Li₄H¹²⁺ as an even chain of five, lowest π state: a lower bound from the local energy of a combination of Slater functions

An electron moves around these fixed nuclei, with positions (x, y, z) in bohr:
  1: charge 1 at (0, 0, −2.97)
  2: charge 3 at (0, 0, −1.77)
  3: charge 3 at (0, 0, −0.57)
  4: charge 3 at (0, 0, 0.63)
  5: charge 3 at (0, 0, 1.83)
E is the lowest level that is odd in x. In atomic units, without the constant repulsion between the nuclei, H = −∇²/2 + V, where V is the sum over the nuclei of −(charge)/(distance from the nucleus). The lowest such state is χ = x times a positive function, as it has no nodes beyond those that its symmetry forces. Since ∇²χ = 0, ∇²(χf) = χΔf, where Δf = ∇²f + 2∇χ·∇f/χ.
A variational calculation with many Gaussians gives E ≈ −6.809 (computed). The task is to prove a lower bound without a basis set.

Terms that are alike share a coefficient, and are written as sums:
  Σ is over all the nuclei
  Σ_A is over nucleus 1
  Σ_B is over nucleus 2
  Σ_C is over nucleus 3
  Σ_D is over nucleus 4
  Σ_K is over the pair (1, 2), 1.2 apart
  Σ_L is over the pair (2, 3), 1.2 apart
  Σ_M is over the pair (3, 4), 1.2 apart
  Σ_N is over the pair (4, 5), 1.2 apart
Inside a sum, a is the electron's distance from the first nucleus and b from the second. So |∇a| = 1 and Δa = 4/a, and c = ∇a·∇b is the cosine of the angle between the directions to the two nuclei. Also r² = x² + y² + z².

For a positive function P, which may have cusps but no kink across a surface, the local energy of φ = χP is
  W = Hφ/φ = V − ΔP/(2P).
For any state ψ of this symmetry, integration by parts gives ⟨ψ|H − W|ψ⟩ = ∫|∇ψ − ψ∇φ/φ|²/2 ≥ 0, so E ≥ inf W (Barta's inequality). If P is a linear combination of fixed functions, W ≥ a given bound is one linear constraint on the coefficients for each point, so the best bound comes from linear programs, and needs no integrals. Only a few constraints are active. Adding a multiple of f to P changes W at the rate ((V − W)f − Δf/2)/P. The sum of these rates, weighted by the active constraints' Lagrange multipliers, is the rate at which the best bound starts to change, so it gives the coefficient's sign. The exception is an f that outgrows P far away, as a negative coefficient would then make P negative. Limits are for ε → 0⁺. Where W diverges, the constraint is that its leading coefficient is not negative, and the rates are those of that coefficient. The rates use the printed coefficients. Multipliers and optimized values are only computed. The multipliers add up to 1, apart from those where W diverges, and negligible ones are left out. “Proved” means that P > 0 and W ≥ the bound were verified for all configurations by interval arithmetic on boxes, with 1/r as a coordinate far away, and with each pole bounded through its coefficient. Proved bounds are rounded down, and the gaps and their percentages come from the bounds and E as printed.

Far away, W tends to −k²/2 if P falls off as exp(−kr), so the bound can only approach E if k ≤ √(−2E) ≈ 3.69. Start with equal orbitals on all the nuclei, P = Σ(exp(−3.3a)). At a nucleus, W has a pole with coefficient 6.6/P minus the charge. For one nucleus of each kind:
  nucleus 1: P ≈ 1.019, coefficient 5.477
  nucleus 2: P ≈ 1.038, coefficient 3.358
  nucleus 3: P ≈ 1.039, coefficient 3.352
  nucleus 4: P ≈ 1.038, coefficient 3.358
  nucleus 5: P ≈ 1.019, coefficient 3.477
No pole is negative, and E ≥ −8.37 is proved, which leaves a gap of 1.6 to the computed E. W is lowest at (0.6, 0, 0), 0.83 from nucleus 3, which is constraint (1).

Each new term comes from a scan of simple ones, with exponents and constants sized from the variational calculation. Every candidate in turn is added, with all the coefficients roughly optimized, and is set aside if that fails or makes them very large. One of the rest is picked by how close its bound comes to the computed E, with a penalty for a long formula. The other candidates shown are sampled afterwards, favouring those that gain, but leaving out any that beat it or nearly tie. Pairs of the candidates shown are tried too, though some may be skipped. A pair is kept only if it looks clearly better than those tried that include the term picked and have no tiny coefficient. The search also tries dropping a term that it added earlier. These tries are reported only when they are adopted.

Round 1. About 150 candidates are tried for a term βf, including these:
  f = exp(−3.3√(1 + r²)), Δf = (10.89r²/(1 + r²) + 3.3r²/((1 + r²)√(1 + r²)) − 16.5/√(1 + r²)) exp(−3.3√(1 + r²)).
  f = Σ_M((a − b)² exp(−1.65a − 1.65b)), Δf = Σ_M((8(a − b)/a − 6.6(a − b)²/a − 8(a − b)/b − 6.6(a − b)²/b + 4(1 − c) + 5.445(1 + c)(a − b)²) exp(−1.65a − 1.65b)).
  f = Σ_C(a² exp(−10a)), Δf = Σ_C((10 − 80a + 100a²) exp(−10a)).
  f = Σ_C(exp(−6a)), Δf = Σ_C((36 − 24/a) exp(−6a)).
  f = exp(−3.3√(3 + r²)), Δf = (10.89r²/(3 + r²) + 3.3r²/((3 + r²)√(3 + r²)) − 16.5/√(3 + r²)) exp(−3.3√(3 + r²)).
With all the coefficients optimized again:
  f | rate at (1) | best β | bound
  exp(−3.3√(1 + r²)) | 0.52 | 0.77 | −8.01
  Σ_M((a − b)² exp(−1.65a − 1.65b)) | −0.96 | −0.49 | −8.04
  Σ_C(a² exp(−10a)) | −0.016 | −22 | −8.18
  Σ_C(exp(−6a)) | −0.32 | −0.39 | −8.26
  exp(−3.3√(3 + r²)) | 0.030 | 4.1 | −8.29
Keep exp(−3.3√(1 + r²)), so that P = Σ(exp(−3.3a)) + β exp(−3.3√(1 + r²)).
With β = 0.8, E ≥ −8.02 is proved, which leaves a gap of 1.2.
At the optimum, the active constraints are:
  (1) (0.7, 0, −1.1), 0.88 from nucleus 3: multiplier 0.94
  (2) (0.5, 0, 0), 0.76 from nucleus 3: multiplier 0.06

Round 2. About 150 candidates are tried for a term γf, including these:
  f = Σ_B(exp(−3.3a)/(1 + a)), Δf = Σ_B((−13.2/(a(1 + a)) + 10.89/(1 + a) − 4/(a(1 + a)²) + 6.6/(1 + a)² + 2/(1 + a)³) exp(−3.3a)).
  f = Σ_K(a exp(−3.3b)), Δf = Σ_K((4/a − 13.2a/b + 10.89a − 6.6c) exp(−3.3b)). It outgrows P far away, so γ ≥ 0.
  f = Σ_L((b − a) exp(−3.3b)), Δf = Σ_L((−4/a + 4/b − 13.2(b − a)/b + 6.6(c − 1) + 10.89(b − a)) exp(−3.3b)).
  f = Σ_L((a + b) exp(−1.65a − 1.65b)), Δf = Σ_L((4/a − 6.6(a + b)/a + 4/b − 6.6(a + b)/b − 6.6(1 + c) + 5.445(1 + c)(a + b)) exp(−1.65a − 1.65b)). It outgrows P far away, so γ ≥ 0.
  f = Σ_L((a² − b²) exp(−6a)), Δf = Σ_L((−48a + 24b²/a + 36a² − 36b² + 24bc) exp(−6a)).
  f = Σ_L((a − b)² exp(−1.65a − 1.65b)), Δf = Σ_L((8(a − b)/a − 6.6(a − b)²/a − 8(a − b)/b − 6.6(a − b)²/b + 4(1 − c) + 5.445(1 + c)(a − b)²) exp(−1.65a − 1.65b)).
With all the coefficients optimized again:
  f | rates at (1), (2) | weighted sum | best γ | bound
  Σ_B(exp(−3.3a)/(1 + a)) | −0.23, −0.028 | −0.22 | −0.54 | −7.90
  Σ_K(a exp(−3.3b)) | 0.59, −0.17 | 0.54 | 0.57 | −7.87
  Σ_L((b − a) exp(−3.3b)) | 1.3, −0.58 | 1.2 | 0.29 | −7.76
  Σ_L((a + b) exp(−1.65a − 1.65b)) | 1.8, −0.26 | 1.7 | 0.092 | −7.90
  Σ_L((a² − b²) exp(−6a)) | 0.25, −0.0025 | 0.23 | 0.27 | −7.96
  Σ_L((a − b)² exp(−1.65a − 1.65b)) | −0.75, 0.039 | −0.70 | −1.8 | −7.71
Keep Σ_L((a − b)² exp(−1.65a − 1.65b)), so that P = Σ(exp(−3.3a)) + β exp(−3.3√(1 + r²)) + γ Σ_L((a − b)² exp(−1.65a − 1.65b)).
With γ = −2 and β = 2, E ≥ −7.71 is proved, which leaves a gap of 0.90.
At the optimum, the active constraints are:
  (1) (0.8, 0, 1.2), 0.98 from nucleus 4: multiplier 0.89
  (2) (0.95, 0, −0.36), 0.97 from nucleus 3: multiplier 0.11

Round 3. So far k = 3.3. Try other values in P = Σ(exp(−ka)) + β exp(−k√(1 + r²)) + γ Σ_L((a − b)² exp(−0.5ka − 0.5kb)), optimizing the coefficients for each:
  k = 2.6: −8.15
  k = 2.9: −7.83
  k = 3.2: −7.65
  k = 3.3: −7.71
  k = 3.4: −7.84
  k = 3.6: −8.16
Keep k = 3.2, so that P = Σ(exp(−3.2a)) + β exp(−3.2√(1 + r²)) + γ Σ_L((a − b)² exp(−1.6a − 1.6b)).
With γ = −2 and β = 2.5, E ≥ −7.66 is proved, which leaves a gap of 0.85.
At the optimum, the active constraints are:
  (1) (0.5, 0, 1.2), 0.76 from nucleus 4: multiplier 0.8
  (2) (0, 0, 0), 0.57 from nucleus 3: multiplier 0.2

Round 4. About 150 candidates are tried for a term δf, including these:
  f = Σ_L((b² − a²) exp(−6b)), Δf = Σ_L((24a²/b − 48b − 36a² + 24ac + 36b²) exp(−6b)).
  f = Σ_D(exp(−3.2a)/(1 + a)), Δf = Σ_D((−12.8/(a(1 + a)) + 10.24/(1 + a) − 4/(a(1 + a)²) + 6.4/(1 + a)² + 2/(1 + a)³) exp(−3.2a)).
  f = Σ_N((a − b)² exp(−1.6a − 1.6b)), Δf = Σ_N((8(a − b)/a − 6.4(a − b)²/a − 8(a − b)/b − 6.4(a − b)²/b + 4(1 − c) + 5.12(1 + c)(a − b)²) exp(−1.6a − 1.6b)).
One more from the sample is left out, because its weighted sum of rates is unreliable.
With all the coefficients optimized again:
  f | rates at (1), (2) | weighted sum | best δ | bound
  Σ_L((b² − a²) exp(−6b)) | 0.0061, −0.58 | −0.11 | −0.15 | −7.63
  Σ_D(exp(−3.2a)/(1 + a)) | −0.063, −0.35 | −0.12 | −0.25 | −7.63
  Σ_N((a − b)² exp(−1.6a − 1.6b)) | −1.1, −0.076 | −0.90 | −2.0 | −7.33
Keep Σ_N((a − b)² exp(−1.6a − 1.6b)), so that P = Σ(exp(−3.2a)) + β exp(−3.2√(1 + r²)) + γ Σ_L((a − b)² exp(−1.6a − 1.6b)) + δ Σ_N((a − b)² exp(−1.6a − 1.6b)).
With δ = −2, γ = −1.7 and β = 5, E ≥ −7.34 is proved, which leaves a gap of 0.53.
At the optimum, the active constraints are:
  (1) (0.78, 0, −0.72), 0.79 from nucleus 3: multiplier 0.9
  (2) (0.66, 0, 0.63), 0.66 from nucleus 4: multiplier 0.1

Round 5. About 150 candidates are tried for a term ηf, including these:
  f = Σ_L((a − b) exp(−3.2a)), Δf = Σ_L((4/a − 4/b − 19.2 + 12.8b/a + 10.24a − 10.24b + 6.4c) exp(−3.2a)).
  f = Σ_K(a exp(−3.2b)), Δf = Σ_K((4/a − 12.8a/b + 10.24a − 6.4c) exp(−3.2b)). It outgrows P far away, so η ≥ 0.
  f = Σ_L((b² − a²) exp(−6b)).
  f = z² exp(−6√(1 + r²)), Δf = (2 + 36r²z²/(1 + r²) + 6r²z²/((1 + r²)√(1 + r²)) − 54z²/√(1 + r²)) exp(−6√(1 + r²)).
  f = Σ_M((b − a) exp(−3.2b)), Δf = Σ_M((−4/a + 4/b − 19.2 + 12.8a/b − 10.24a + 10.24b + 6.4c) exp(−3.2b)).
  f = Σ_L(exp(−2.56a − 0.64b)), Δf = Σ_L((−10.24/a − 2.56/b + 0.4096(17 + 8c)) exp(−2.56a − 0.64b)).
  f = z² exp(−3.2√(1 + r²))/(1 + r²), Δf = (2/(1 + r²) − 28.8z²/((1 + r²)√(1 + r²)) − 18z²/(1 + r²)² + 10.24r²z²/(1 + r²)² + 16r²z²/((1 + r²)²√(1 + r²)) + 8r²z²/(1 + r²)³) exp(−3.2√(1 + r²)).
With all the coefficients optimized again:
  f | rates at (1), (2) | weighted sum | best η | bound
  Σ_L((a − b) exp(−3.2a)) | 0.18, −0.011 | 0.16 | 0.29 | −7.28
  Σ_K(a exp(−3.2b)) | −0.42, −0.037 | −0.38 | no gain (meaning under about 1% of what is left to gain)
  Σ_L((b² − a²) exp(−6b)) | 0.54, 0.065 | 0.49 | 0.097 | −7.28
  z² exp(−6√(1 + r²)) | 0.0024, 0.0036 | 0.0025 | 72 | −7.18
  Σ_M((b − a) exp(−3.2b)) | −0.0068, −0.70 | −0.076 | −0.10 | −7.32
  Σ_L(exp(−2.56a − 0.64b)) | −0.14, −0.022 | −0.13 | −0.31 | −7.28
  z² exp(−3.2√(1 + r²))/(1 + r²) | 0.059, 0.067 | 0.060 | 3.9 | −7.15
Keep z² exp(−3.2√(1 + r²))/(1 + r²), so that P = Σ(exp(−3.2a)) + β exp(−3.2√(1 + r²)) + γ Σ_L((a − b)² exp(−1.6a − 1.6b)) + δ Σ_N((a − b)² exp(−1.6a − 1.6b)) + ηz² exp(−3.2√(1 + r²))/(1 + r²).
With η = 4, δ = −2, γ = −1.8 and β = 7, E ≥ −7.16 is proved, which leaves a gap of 0.35.
At the optimum, the active constraints are:
  (1) (1.16, 0, −1.72), 1.2 from nucleus 2: multiplier 0.58
  (2) (0.65, 0, −0.71), 0.66 from nucleus 3: multiplier 0.23
  (3) (0, 0, 0.1), 0.53 from nucleus 4: multiplier 0.19

Round 6. About 150 candidates are tried for a term ζf, including these:
  f = Σ_B(a exp(−6a)), Δf = Σ_B((4/a − 36 + 36a) exp(−6a)).
  f = Σ_N(exp(−1.6a − 3.2b)), Δf = Σ_N((−6.4/a − 12.8/b + 2.56(5 + 4c)) exp(−1.6a − 3.2b)).
  f = Σ_L((b² − a²) exp(−6b)).
  f = Σ_A(exp(−3.2a)), Δf = Σ_A((10.24 − 12.8/a) exp(−3.2a)).
  f = Σ_L(ab exp(−3a − 3b)), Δf = Σ_L((4a/b + 4b/a − 6a(3 + c) − 6b(3 + c) + 2c + 18ab(1 + c)) exp(−3a − 3b)).
  f = Σ_L(a exp(−3.2b)), Δf = Σ_L((4/a − 12.8a/b + 10.24a − 6.4c) exp(−3.2b)). It outgrows P far away, so ζ ≥ 0.
  f = Σ_L(ab exp(−5a − 5b)), Δf = Σ_L((4a/b + 4b/a − 10a(3 + c) − 10b(3 + c) + 2c + 50ab(1 + c)) exp(−5a − 5b)).
With all the coefficients optimized again:
  f | rates at (1), (2), (3) | weighted sum | best ζ | bound
  Σ_B(a exp(−6a)) | −0.12, −0.028, −0.00084 | −0.076 | −1.4 | −7.09
  Σ_N(exp(−1.6a − 3.2b)) | −0.000023, −0.0010, −0.031 | −0.0061 | −0.92 | −7.14
  Σ_L((b² − a²) exp(−6b)) | −0.0057, 0.59, 0.24 | 0.18 | 0.027 | −7.14
  Σ_A(exp(−3.2a)) | −0.14, −0.015, −0.0011 | −0.085 | −0.99 | −7.11
  Σ_L(ab exp(−3a − 3b)) | −0.015, 0.019, −0.0081 | −0.0059 | no gain
  Σ_L(a exp(−3.2b)) | −0.11, 0.50, −0.52 | −0.048 | no gain
  Σ_L(ab exp(−5a − 5b)) | −0.00079, −0.0012, −0.00018 | −0.00077 | −32 | −7.13
Keep Σ_B(a exp(−6a)), so that P = Σ(exp(−3.2a)) + β exp(−3.2√(1 + r²)) + γ Σ_L((a − b)² exp(−1.6a − 1.6b)) + δ Σ_N((a − b)² exp(−1.6a − 1.6b)) + ηz² exp(−3.2√(1 + r²))/(1 + r²) + ζ Σ_B(a exp(−6a)).
With ζ = −1.4, η = 6, δ = −1.6, γ = −1.5 and β = 9, E ≥ −7.1 is proved, which leaves a gap of 0.29.
At the optimum, the active constraints are:
  (1) (0.64, 0, −0.79), 0.68 from nucleus 3: multiplier 0.53
  (2) (0, 0, 0.157), 0.47 from nucleus 4: multiplier 0.44
  (3) (0.5, 0, −1.6), 0.53 from nucleus 2: multiplier 0.03

Round 7. About 140 candidates are tried for a term κf, including these:
  f = Σ_M(exp(−1.6a − 3.2b)), Δf = Σ_M((−6.4/a − 12.8/b + 2.56(5 + 4c)) exp(−1.6a − 3.2b)).
  f = Σ_N((a + b) exp(−1.6a − 1.6b)), Δf = Σ_N((4/a − 6.4(a + b)/a + 4/b − 6.4(a + b)/b − 6.4(1 + c) + 5.12(1 + c)(a + b)) exp(−1.6a − 1.6b)). It outgrows P far away, so κ ≥ 0.
  f = Σ_K(exp(−1.6a − 3.2b)), Δf = Σ_K((−6.4/a − 12.8/b + 2.56(5 + 4c)) exp(−1.6a − 3.2b)).
  f = Σ_M(exp(−0.64a − 2.56b)), Δf = Σ_M((−2.56/a − 10.24/b + 0.4096(17 + 8c)) exp(−0.64a − 2.56b)).
  f = Σ_M((a − b)² exp(−1.6a − 1.6b)), Δf = Σ_M((8(a − b)/a − 6.4(a − b)²/a − 8(a − b)/b − 6.4(a − b)²/b + 4(1 − c) + 5.12(1 + c)(a − b)²) exp(−1.6a − 1.6b)).
  f = Σ_K((a + b)² exp(−1.6a − 1.6b)), Δf = Σ_K((8(a + b)/a − 6.4(a + b)²/a + 8(a + b)/b − 6.4(a + b)²/b + 4(1 + c) − 12.8(1 + c)(a + b) + 5.12(1 + c)(a + b)²) exp(−1.6a − 1.6b)). It outgrows P far away, so κ ≥ 0.
One more from the sample is left out, because its weighted sum of rates is unreliable.
With all the coefficients optimized again:
  f | rates at (1), (2), (3) | weighted sum | best κ | bound
  Σ_M(exp(−1.6a − 3.2b)) | −0.044, 1.1, −0.0060 | 0.46 | 0.35 | −7.020
  Σ_N((a + b) exp(−1.6a − 1.6b)) | −0.084, −0.36, −0.020 | −0.20 | no gain
  Σ_K(exp(−1.6a − 3.2b)) | −0.021, −0.00035, 0.064 | −0.0094 | no gain
  Σ_M(exp(−0.64a − 2.56b)) | −0.14, 1.2, −0.046 | 0.45 | 0.65 | −7.038
  Σ_M((a − b)² exp(−1.6a − 1.6b)) | 0.19, −0.76, −0.11 | −0.24 | −0.40 | −7.013
  Σ_K((a + b)² exp(−1.6a − 1.6b)) | −0.50, −0.11, −0.72 | −0.34 | no gain
Keep Σ_M((a − b)² exp(−1.6a − 1.6b)), so that P = Σ(exp(−3.2a)) + β exp(−3.2√(1 + r²)) + γ Σ_L((a − b)² exp(−1.6a − 1.6b)) + δ Σ_N((a − b)² exp(−1.6a − 1.6b)) + ηz² exp(−3.2√(1 + r²))/(1 + r²) + ζ Σ_B(a exp(−6a)) + κ Σ_M((a − b)² exp(−1.6a − 1.6b)).
With κ = −0.4, ζ = −1.4, η = 8, δ = −1.6, γ = −1.54 and β = 7, E ≥ −7.02 is proved, which leaves a gap of 0.21.

So far, P = Σ(exp(−3.2a)) + 7 exp(−3.2√(1 + r²)) − 1.54 Σ_L((a − b)² exp(−1.6a − 1.6b)) − 1.6 Σ_N((a − b)² exp(−1.6a − 1.6b)) + 8z² exp(−3.2√(1 + r²))/(1 + r²) − 1.4 Σ_B(a exp(−6a)) − 0.4 Σ_M((a − b)² exp(−1.6a − 1.6b))
gives E ≥ −7.02. The gap is 3.1% of the binding energy, −E.

The search went further. Those steps are left out, as each gained little or was not proved, but they did lead to a better bound. The best one proved is E ≥ −6.992, which leaves a gap of 0.18, and comes from
  P = Σ(exp(−3.2a)) + 7.8 exp(−3.2√(1 + r²)) − 1.34 Σ_L((a − b)² exp(−1.6a − 1.6b)) − 1.4 Σ_N((a − b)² exp(−1.6a − 1.6b)) + 9.3z² exp(−3.2√(1 + r²))/(1 + r²) − 1.8 Σ_B(a exp(−6a)) − 0.5 Σ_M((a − b)² exp(−1.6a − 1.6b)) − 0.99 Σ_A(exp(−3.2a)).